Young-diagram inequalities for an SU(3) strip with four sites, one square and two pentagons per cell

For each n ∈ ℤ, the sites aₙ, bₙ, cₙ and dₙ have three states (colours), P swaps two sites, and

H = Σₙ [P(aₙ, bₙ) + P(aₙ, cₙ) + P(aₙ, dₙ) + P(cₙ, bₙ₊₁) + P(dₙ, bₙ₊₁) + P(bₙ, aₙ₊₁)].

Bound the ground-state energy per cell, e, in exact rationals.

Bounds and percentage ranges are rounded outwards (lower ends down, upper ends up), but values after ≈ are rounded to the nearest. The gap and percentages come from the printed bounds.

Averaged over n, let x = ⟨P(aₙ, bₙ)⟩, y = ⟨P(aₙ, cₙ) + P(aₙ, dₙ) + P(cₙ, bₙ₊₁) + P(dₙ, bₙ₊₁)⟩/4 and z = ⟨P(bₙ, aₙ₊₁)⟩, so that e = x + 4y + z. A block here is two groups of sites, with one coupling inside each and one between them. The sum P(A) of all swaps in a group equals Σ(column − row) over the boxes of its Young diagram, which has at most three rows and is written by row lengths. The swaps across are P(A; B) = P(A ∪ B) − P(A) − P(B), and α⊗β → γ gives the diagrams of A, B and A ∪ B. A block's lowest level, averaged over its images under the lattice's symmetries, is a linear inequality on the means, and a linear program combines these.

Single bonds give x ≥ −1, y ≥ −1 and z ≥ −1, so e ≥ −1 − 4 − 1 = −6. Such blocks of three gain nothing in x, y and z alone.

Blocks of four sites:
- P(b₁, b₂, c₂; a₂) is least for [21]⊗[1] → [211], at −2 − 0 = −2, so x + y + z ≥ −2 (the last optimum had −3).
- P(a₁, b₂; c₁, d₁) is least for [11]⊗[2] → [211], at −2 + 1 − 1 = −2, tied with [2]⊗[11] → [211] and [2]⊗[2] → [22], so y ≥ −1/2 (was −1).
Then e = (x + y + z) + 3y ≥ −2 − 3/2 = −7/2 = −3.5. An optimal point is x = −1, y = −1/2, z = −1/2.

Blocks of five sites:
- P(b₁, b₂, c₂, d₂; a₂) is least for [22]⊗[1] → [221], at −2 − 0 = −2, tied with [31]⊗[1] → [311], so x + 2y + z ≥ −2 (was −5/2).
Then e = (x + 2y + z) + 2y ≥ −2 − 1 = −3. An optimal point is x = −1, y = −1/2, z = 0. Such blocks of six gain nothing in x, y and z alone.

All two-group blocks of up to six among seven consecutive sites (ordered a₁, b₁, c₁, d₁, a₂, …), with 11 unknowns, stay at −3.

From above, take products of antisymmetrized blocks. A swap is −1 inside one, and between blocks its mean is the chance of equal colours. Periods of 1, 2 and 3 cells were searched.
- Single sites, repeated every cell: give colour 1 to a₁, colour 2 to b₁ and colour 3 to c₁, d₁. Then x = 0, y = 0 and z = 0, so e ≤ 0.
- Pairs, repeated every cell: antisymmetrize a₁c₁ in colours {1, 2} and d₁b₂ in colours {1, 3}. Then x = 1/4, y = (−2×1 + 2×1/4)/4 = −3/8 and z = 1/4, so e ≤ −1.
- Up to three sites, repeated every three cells: antisymmetrize a₁b₁c₁ in a singlet, d₁a₂b₂ in a singlet, c₂d₂b₃ in a singlet and a₃c₃d₃ in a singlet. Then x = (−2×1 + 1/3)/3 = −5/9, y = (−6×1 + 6×1/3)/12 = −1/3 and z = 1/3, so e ≤ −14/9 ≈ −1.5556.

Numerically, weighted clusters of 9 sites certify e ≥ −2.888 (0.4 s for the best cluster tried), and a matrix-product state of bond dimension 32 certifies e ≤ −2.383 (2 s). The gap between the rational bounds −3 and −14/9 is 1.44, about 33% of the best upper bound's depth below the infinite-temperature energy of 2. By the numerical bounds, the rational lower bound's own error is 7 to 43% of that gap.

The matrix-product state has x = −0.364, y = −0.432 and z = −0.290 (uncertified).

With coupling J on the z bonds, e = x + 4y + Jz. The inequalities above give:

J | optimal x, y, z | e ≥
0 to 1 | −1, −1/2, 0 | −3
1 to 4 | 0, −1/2, −1 | −2 − J